Mean-field theory and entanglement in the XYZ model on a triangle with a tail

Each site has a spin ½ with Pauli matrices X, Y, Z, and a string is a product of these. Is the lowest energy of a product of single-site states also a lower bound on the lowest eigenvalue E₀?
  (a) H = 3X₁X₂ + 2X₁X₃ + 2X₂X₃ + 3X₃X₄ + 2Y₁Y₂ + Y₁Y₃ + Y₂Y₃ + Y₃Y₄ + 2Z₁Z₂ + 2Z₁Z₃ + 2Z₂Z₃ + 2Z₃Z₄
  (b) H = −2X₁X₂ − 4X₁X₃ − 4X₂X₃ − X₃X₄ − Y₁Y₂ − Y₁Y₃ − Y₂Y₃ − Y₃Y₄ + 2Z₁Z₂ + Z₁Z₃ + Z₂Z₃ + 3Z₃Z₄

Bounds are rounded outwards (lower ones down, upper ones up). Percentages come from the rounded numbers as printed.

(a) Such a product, with Bloch vectors (xᵢ, yᵢ, zᵢ), has the energy E = 3x₁x₂ + 2x₁x₃ + 2x₂x₃ + 3x₃x₄ + 2y₁y₂ + y₁y₃ + y₂y₃ + y₃y₄ + 2z₁z₂ + 2z₁z₃ + 2z₂z₃ + 2z₃z₄. Each vector has length at most 1, so with one Lagrange multiplier for each site,
  L = 3(x₁² + y₁² + z₁²) + 3(x₂² + y₂² + z₂²) + 5(x₃² + y₃² + z₃²) + 3(x₄² + y₄² + z₄²) ≤ 14,
and completing the squares gives
  2E + L = 3(x₃ + x₄)² + (1/3)(y₃ + 3y₄)² + (1/3)(2z₃ + 3z₄)² + 2(x₁ + x₂ + x₃)² + (x₁ + x₂)² + (1/3)(3y₁ + 2y₂ + y₃)² + (1/15)(5y₂ + y₃)² + (64/15)y₃² + (1/3)(3z₁ + 2z₂ + 2z₃)² + (1/15)(5z₂ + 2z₃)² + (31/15)z₃².
So every product of single-site states, and every mixture of them, has E ≥ −7.

Now allow entanglement, and take the state with X₁X₂ = Z₁Z₂ = X₃X₄ = Z₃Z₄ = −1. Only products of the fixed strings have nonzero means, so ⟨X₁X₃⟩ = ⟨X₂X₃⟩ = ⟨Y₁Y₃⟩ = ⟨Y₂Y₃⟩ = ⟨Z₁Z₃⟩ = ⟨Z₂Z₃⟩ = 0, ⟨Y₁Y₂⟩ = ⟨Y₃Y₄⟩ = −1. This gives ⟨H⟩ = 3·(−1) + 3·(−1) + 2·(−1) − 1 + 2·(−1) + 2·(−1) = −13. That is 86% deeper than the bound on products. So mean-field theory gives no lower bound, and every ground state is entangled.

On any set of mutually anticommuting strings P, Σ⟨P⟩² ≤ 1, because the operator Σ⟨P⟩P has the mean Σ⟨P⟩² and squares to that same number. These inequalities can be added with weights. The weighted sets
  4 × {X₂X₃, Y₁Y₂, Z₁Z₃}
  5 × {X₁X₂, Y₁Y₃, Z₂Z₃}
  3 × {X₂X₃, Y₁Y₃, Z₁Z₂}
  1 × {X₁X₃, Y₂Y₃, Z₁Z₂}
  1 × {X₃X₄, Y₁Y₃, Z₂Z₃}
  4 × {X₃X₄, Y₂Y₃, Z₁Z₃}
  4 × {X₁X₃, Y₂Y₃, Z₃Z₄}
  2 × {X₁X₃, Y₃Y₄, Z₂Z₃}
add up to 5⟨X₁X₂⟩² + 7⟨X₁X₃⟩² + 7⟨X₂X₃⟩² + 5⟨X₃X₄⟩² + 4⟨Y₁Y₂⟩² + 9⟨Y₁Y₃⟩² + 9⟨Y₂Y₃⟩² + 2⟨Y₃Y₄⟩² + 4⟨Z₁Z₂⟩² + 8⟨Z₁Z₃⟩² + 8⟨Z₂Z₃⟩² + 4⟨Z₃Z₄⟩² ≤ 24. By Cauchy–Schwarz, with each squared coupling divided by its coefficient in that sum,
  ⟨H⟩² ≤ 24·(9/5 + 4/7 + 4/7 + 9/5 + 4/4 + 1/9 + 1/9 + 1/2 + 4/4 + 4/8 + 4/8 + 4/4) = 23852/105,
so all states have ⟨H⟩ ≥ −15.0719.

Hence −15.0719 ≤ E₀ ≤ −13, a gap of 16% of the trial energy's depth below the spectrum's mean (at 0). Numerically (uncertified) E₀ ≈ −13.0000, so the lower bound has all of the slack.

(b) Here E = −2x₁x₂ − 4x₁x₃ − 4x₂x₃ − x₃x₄ − y₁y₂ − y₁y₃ − y₂y₃ − y₃y₄ + 2z₁z₂ + z₁z₃ + z₂z₃ + 3z₃z₄. With
  L = 6(x₁² + y₁² + z₁²) + 6(x₂² + y₂² + z₂²) + 9(x₃² + y₃² + z₃²) + 2(x₄² + y₄² + z₄²) ≤ 23,
we have
  2E + L = (1/2)(−x₃ + 2x₄)² + (1/2)(−y₃ + 2y₄)² + (1/2)(3z₃ + 2z₄)² + (2/3)(3x₁ − x₂ − 2x₃)² + (16/3)(x₂ − x₃)² + (1/2)x₃² + (1/6)(6y₁ − y₂ − y₃)² + (7/30)(5y₂ − y₃)² + (81/10)y₃² + (1/6)(6z₁ + 2z₂ + z₃)² + (1/12)(8z₂ + z₃)² + (17/4)z₃².
So every product of single-site states has E ≥ −23/2 = −11.5.

Now allow entanglement, and start from the uniform mixture with X₁X₃ = X₂X₃ = X₃X₄ = 1. With c = cos θ and s = sin θ, U = exp(iθG/2) has U†PU = cP + i·sPG if P anticommutes with G. Apply U in turn for
  G = X₁Y₃Z₄, c₁ = 15/17, s₁ = −8/17
  G = Z₁Y₂X₃, c₂ = 24/25, s₂ = −7/25
  G = Y₂Z₃X₄, c₃ = 24/25, s₃ = −7/25
  G = Z₁Y₃X₄, c₄ = 40/41, s₄ = −9/41
Only products of the fixed strings have nonzero means in the starting state, so ⟨X₁X₂⟩ = ⟨X₃X₄⟩ = c₃c₄ = 192/205, ⟨X₁X₃⟩ = c₁c₂c₃ = 1728/2125, ⟨X₂X₃⟩ = c₁c₂c₄ + c₁s₂s₃s₄ = 70677/87125, ⟨Y₁Y₂⟩ = −c₁s₂c₄ + c₁c₂s₃s₄ = 25536/87125, ⟨Y₁Y₃⟩ = c₁s₂s₃c₄ − c₁c₂s₄ = 4416/17425, ⟨Y₂Y₃⟩ = −s₃ = 7/25, ⟨Y₃Y₄⟩ = −s₁c₂c₄ − s₁s₂s₃s₄ = 188472/435625, ⟨Z₁Z₂⟩ = c₁s₂c₃ = −504/2125, ⟨Z₁Z₃⟩ = c₃s₄ = −216/1025, ⟨Z₂Z₃⟩ = c₁c₂s₃c₄ + c₁s₂s₄ = −3087/17425, ⟨Z₃Z₄⟩ = s₁c₂c₃ = −4608/10625. This gives ⟨H⟩ = −2·(192/205) − 4·(1728/2125) − 4·(70677/87125) − 192/205 − 25536/87125 − 4416/17425 − 7/25 − 188472/435625 + 2·(−504/2125) − 216/1025 − 3087/17425 + 3·(−4608/10625) ≤ −12.7298. That is 11% deeper than the bound on products, so the ground state is entangled.

The weighted sets
  3 × {X₂X₃, Y₁Y₂, Z₁Z₃}
  4 × {X₁X₂, Y₁Y₃, Z₂Z₃}
  6 × {X₂X₃, Y₁Y₃, Z₁Z₂}
  2 × {X₃X₄, Y₂Y₃, Z₁Z₃}
  8 × {X₁X₃, Y₂Y₃, Z₃Z₄}
  2 × {X₁X₃, Y₃Y₄, Z₂Z₃}
  1 × {X₂X₃, Y₃Y₄, Z₁Z₃}
add up to 4⟨X₁X₂⟩² + 10⟨X₁X₃⟩² + 10⟨X₂X₃⟩² + 2⟨X₃X₄⟩² + 3⟨Y₁Y₂⟩² + 10⟨Y₁Y₃⟩² + 10⟨Y₂Y₃⟩² + 3⟨Y₃Y₄⟩² + 6⟨Z₁Z₂⟩² + 6⟨Z₁Z₃⟩² + 6⟨Z₂Z₃⟩² + 8⟨Z₃Z₄⟩² ≤ 26. By Cauchy–Schwarz,
  ⟨H⟩² ≤ 26·(4/4 + 16/10 + 16/10 + 1/2 + 1/3 + 1/10 + 1/10 + 1/3 + 4/6 + 1/6 + 1/6 + 9/8) = 11999/60,
so all states have ⟨H⟩ ≥ −14.1416.

Hence −14.1416 ≤ E₀ ≤ −12.7298, a gap of 11% of the trial energy's depth below the spectrum's mean (at 0). Numerically E₀ ≈ −13.9818, so the upper bound has 89% of the slack.